Band bottom of a hexagonal array of quantum dots with plane group p3

A particle in the infinite continuum has H = −∇²/(4π²) + V. The cell is spanned by two unit vectors 120° apart. With centres in fractional coordinates, V = −5 in a disc of radius 0.1 centred at (1/3, 2/3); V = −10 in discs of radius 0.07 centred at (0, 0.2), (0.2, 0) and (0.8, 0.8); and V = 0 elsewhere. Bound its least energy E₀.

Bounds are rounded outwards (lower ones down, upper ones up), and each term in a sum's upper bound is rounded up. Percentage widths come from the printed numbers.

The discs fill f = π×0.1²/(√3/2) ≈ 0.036276 and 3×π×0.07²/(√3/2) ≈ 0.053326 of the cell. So ⟨V⟩ ≈ −0.7146, its variance is σ² ≈ 5.729, and −10 ≤ E₀ ≤ −0.71. Wave vectors are listed in the reciprocal basis, so exp(2πi G·r) is periodic for integers G = (h, j), and |G|² = (4/3)[h² + hj + j²]. The ground state is periodic, and every wave but the constant has kinetic energy t = |G|² ≥ 4/3. Temple's bound fails, since 4/3 − 10 doesn't exceed ⟨V⟩. Capping all those t at 4/3 lowers H to 4/3 + V minus 4/3 times the projector on the constant. So E is a lower bound if 4/3 + V − E is positive, with harmonic mean at least 4/3. At E = −8.75 that mean is 1/(0.036276/(4/3 + 3.75) + 0.053326/(4/3 − 1.25) + 0.910398/(4/3 + 8.75)) ≈ 1.356.

The Fourier coefficients are V(G) = Σ V f F S, where F = 2J₁(x)/x at x = 2π|G| × radius, and S is the mean of exp(−2πi G·r) over the centres. Let w sum |V(G)|² over a set of equivalent G, so that by Parseval the w total σ². Off the constant, H ≥ t − 10, so by the Schur complement any E below −26/3 with Σ w/(t − 10 − E) ≤ ⟨V⟩ − E is a lower bound. Try E = −8.72, with F and w calculated from unrounded values:

G | count | t | x | F | S | w | w/(t − 1.28) ≤
(1, 0) | 6 | 4/3 | 0.73, 0.51 | 0.936, 0.968 | −0.5 − 0.866i, 0.539 | 0.35445 | 6.646
(1, 1) | 6 | 4 | 1.26, 0.88 | 0.815, 0.906 | 1, −0.064 − 0.438i | 0.3513 | 0.130
(2, 0) | 6 | 16/3 | 1.45, 1.02 | 0.759, 0.876 | −0.5 + 0.866i, −0.206 | 0.249 | 0.062
(1, 2) | 6 | 28/3 | 1.92, 1.34 | 0.605, 0.791 | −0.5 + 0.866i, −0.436 − 0.709i | 0.5916 | 0.074
(2, 1) | 6 | 28/3 | 1.92, 1.34 | 0.605, 0.791 | −0.5 − 0.866i, −0.436 − 0.709i | 1.273 | 0.159
(3, 0) | 6 | 12 | 2.18, 1.52 | 0.514, 0.737 | 1, −0.206 | 0.000905 | 0.001
(2, 2) | 6 | 16 | 2.51, 1.76 | 0.393, 0.660 | 1, −0.436 − 0.709i | 0.4140 | 0.029
(1, 3) | 6 | 52/3 | 2.62, 1.83 | 0.357, 0.636 | −0.5 − 0.866i, −0.064 − 0.438i | 0.268 | 0.017
(3, 1) | 6 | 52/3 | 2.62, 1.83 | 0.357, 0.636 | −0.5 + 0.866i, −0.064 − 0.438i | 0.0687 | 0.005

The remaining 2.16, or 38% of σ², has t ≥ 64/3 and adds at most 0.108. The total, 7.231, is under ⟨V⟩ − E ≥ 8.005, so E₀ ≥ −8.72, which beats −8.75.

Now keep all waves below t = Λ, and write [g] for a function's matrix in them. Schur's bound subtracts ([V²] − [V]²)/(Λ − 10 − E) from [V]. Capping the kinetic energy at Λ replaces [V] by [1/(Λ + V − E)]⁻¹ − Λ + E, since a positive g is at least [1/g]⁻¹. Either way, E is a lower bound if t plus that matrix has no eigenvalue below E.

waves | Λ | Ritz (upper) | Schur | capped | width/(⟨V⟩ − E₀) | time
1 | 4/3 | −0.71 | −9.34 | −8.75 | 554% | 3 ms
7 | 4 | −0.94 | −7.75 | −6.63 | 392% | 4 ms
19 | 28/3 | −1.11 | −5.07 | −3.77 | 183% | 5 ms
73 | 28 | −1.94 | −2.54 | −2.39 | 31% | 14 ms
199 | 76 | −2.154 | −2.218 | −2.214 | 4.1% | 0.1 s
595 | 676/3 | −2.167 | −2.179 | −2.179 | 0.83% | 2.3 s

So −2.179 ≤ E₀ ≤ −2.167. The table's percentages take ⟨V⟩ − E₀ as 1.4524. From 73 waves on, the width falls about as Λ^−1.7. The Ritz state has kinetic energy 2.1, and 0.82% and 43% of its weight in the two sets of discs, which fill 3.6% and 5.3%.

Second-order perturbation theory has Σw/t ≈ 0.266 + 0.088 + 0.047 + 0.063 + 0.136 + 8×10⁻⁵ + 0.026 + 0.015 + 0.004, plus at most 0.102. Its energy, in [−1.47, −1.35], is provably too high.

At other strengths:

V scaled by | ⟨V⟩ | capped, one wave | E₀ from 199 waves
−1 | 0.71 | 0.10 | [0.341, 0.346]
0.25 | −0.18 | −1.31 | [−0.232, −0.230]
1 | −0.71 | −8.75 | [−2.214, −2.154]
4 | −2.86 | −38.75 | [−25.12, −24.26]